Enclosing the natural occupation numbers of disiloxane

Disiloxane, H₆OSi₂, has the SMILES [SiH3]O[SiH3], whose order numbers its heavy atoms. The conformer taken has these (x, y, z) in Å and their images under x → −x and y → −y: Si1 (0, 1.62, 0), O2 (0, 0, 0), H on Si1 (−1.22, 2.09, −0.70), H on Si1 (0, 2.09, 1.41). Ĥ is the Coulomb Hamiltonian of 8 electrons (34 more are frozen) in 8 orbitals: 2a₂² 7b₂² 3b₁² 9a₁² of Hartree–Fock (RHF) in cc-pVDZ, and the span of their 4 most occupied MP2 natural virtuals. Its rounded integrals define a finite-basis problem, not the continuum one. Energies are in mEh, with totals counted from E(RHF) = −656.284 Eh. The Fock levels are 2a₂ −487 (65% on H), 7b₂ −486 (65% on H), 3b₁ −442 (57% on H), 9a₁ −441 (57% on H), 10a₁ 504 (52% on H), 11a₁ 508 (32% on H), 4b₁ 509 (32% on H) and 8b₂ 522 (51% on H). Percentages are uncertified weights of orbitals on atoms (all H together) and, below, of vectors in excitations i → a of the RHF determinant (only the largest are listed).

ψ is the lowest of 468 ¹A₁ states (in C₂v), and n₁ ≥ … ≥ n₈ are the eigenvalues of its spin-summed one-electron density matrix. Given sharp floors L under its energy and β under the next level, bound them from the energies E and occupations of trial states φ: Ritz vectors in the Hartree–Fock determinant's Krylov spaces. Bounds are rounded outwards. Widths are taken from the printed bounds; other table entries, intermediate steps and diagnostics use unrounded values.

As an exception, sums of occupations come from their rounded bounds. The margin (±) from Weyl's inequality is rounded up.

The second ¹A₁ level (50% 9a₁ → 10a₁), rounded down, is β = 690. A verified Cholesky factorization of Ĥ − β plus a rank-one term proves that only ψ lies below it (this step needs the whole matrix, and is not timed below). A converged Temple bound gives L ≈ −17.8541. By Eckart, the angle between φ and ψ has sin²θ ≤ (E − L)/(β − L). Half of any orbital's occupation is a probability, sin²α, and no measurement separates two states by more than their angle, so α moves by at most θ. By min–max this holds for each n_k.

Krylov 2 lies 0.39898 above L, so θ ≤ arcsin √(0.39898/707.854) ≈ 0.02375. Its n₅ = 0.00742 has α = 0.0610, so ψ's lies between 2 sin²(0.0610 − θ) and 2 sin²(0.0610 + θ), in [0.002, 0.015]. Its n₄ = 1.99375 has α = 1.5149, so ψ's lies between 2 sin²(1.5149 − θ) and 2 sin²(1.5149 + θ), in [1.987, 1.998]. Weyl's inequality with the trace distance gives only n₅ = 0.0074 ± 0.0475, which does not even prove it positive. The last column divides by the uncertified true n₅ = 0.00838.
φ | dimension | ms to find φ | E − L | θ ≤ | true θ (uncertified) | n₄ of φ | of ψ | n₅ of φ | of ψ | width/n₅
RHF | 1 | <0.1 | 17.9 | 0.160 | 0.11 | 2 | [1.949, 2] | 0 | [0, 0.051] | 6.1
Krylov 2 | 2 | 0.8 | 0.399 | 0.0238 | 0.015 | 1.9938 | [1.987, 1.998] | 0.0074 | [0.002, 0.015] | 1.6
Krylov 4 | 4 | 1 | 0.00292 | 0.00204 | 0.0014 | 1.9931 | [1.99266, 1.99362] | 0.0084 | [0.0078, 0.0089] | 0.13
Krylov 6 | 6 | 2 | 0.000216 | 0.000552 | 0.00046 | 1.9931 | [1.99300, 1.99327] | 0.0084 | [0.00823, 0.00853] | 0.036

With Krylov 6's θ ≤ 0.000552:
occupation | φ's natural orbital | in φ | α | in ψ
n₁ | 100% 2a₂ | 1.99437 | 1.51773 | [1.99425, 1.99450]
n₂ | 100% 7b₂ | 1.99384 | 1.51529 | [1.99372, 1.99397]
n₃ | 100% 3b₁ | 1.99362 | 1.51428 | [1.99349, 1.99375]
n₄ | 100% 9a₁ | 1.99313 | 1.51216 | [1.99300, 1.99327]
n₅ | 97% 10a₁ | 0.00838 | 0.06477 | [0.00823, 0.00853]
n₆ | 100% 8b₂ | 0.00796 | 0.06312 | [0.00781, 0.00810]
n₇ | 97% 11a₁ | 0.00442 | 0.04700 | [0.00431, 0.00452]
n₈ | 100% 4b₁ | 0.00428 | 0.04628 | [0.00417, 0.00439]

The weak occupations, from n₅ on, add up to [0.0245, 0.0256], while 8 less the others gives [0.0245, 0.0256]. Provably none lies between 0.02 and 1.98, a common rule for choosing active orbitals. Lowering L by 0.1 would widen n₅ to [0.0055, 0.0118], by 1 to [0.001, 0.021] and by 10 to [0, 0.067].